A Landau-level droplet of 20 bosons at L = 14 with Gaussian repulsion: bounds from pair numbers

20 bosons in the plane are restricted to one Landau level, with orbitals of angular momentum 0, 1, 2, … and total angular momentum L = 14, which leaves 135 states. A pair of relative angular momentum m (even) has the energy V_m = (3/4)^m, as for a Gaussian potential in the lowest level. Bound the least interaction energy E.

After allowing for any numerical error, bounds are rounded outwards (lower ones down, upper ones up).

The energy is Σ V_m n_m, where n_m ≥ 0 is the mean number of pairs with that m, so conditions on the n_m bound it from below. The m of the 190 pairs sum to 20/2 times the part of L that isn't in the centre of mass, so Σ m n_m ≤ 20·14/2 = 140, a mean m ≤ 14/19. The optimum, on the convex hull of V_m, is n₀ = 120 and n₂ = 70, with V₀ = 1 and V₂ = 9/16, so E ≥ 120·1 + 70·(9/16) → 159.37.

The guiding-centre structure factor at wave number √x is a mean square. Averaged over directions, that says S(x) = 10 exp(x/2) + Σ n_m L_m(x) ≥ 0, with Laguerre's L_m. That optimum satisfies this at all 19 points tried, so nothing is gained.

From above, the best single configuration, in the orbitals 0¹³ 2⁷ (exponents are occupations), has n₀, n₂, …, n₁₄ ≈ 131.38, 50.75, 7.88, 0, 0, 0, 0, 0 and, from all its unrounded n_m, E ≤ 162.42. Diagonalization gives 120.00, 70.00, 0, 0, 0, 0, 0, 0 and E ≤ 159.38. So the pair bound is already sharp, to within 10⁻⁶ before rounding.

For L = 11 to 16, the best of these methods, rerun at each L, put E in [165.93, 165.94], [163.75, 163.76], [161.56, 161.57], [159.37, 159.38], [157.18, 157.19], [155.00, 155.01]. So it falls strictly on reaching L = 12, 13, 14, 15 and 16, where the lowest state can't be a centre-of-mass excitation.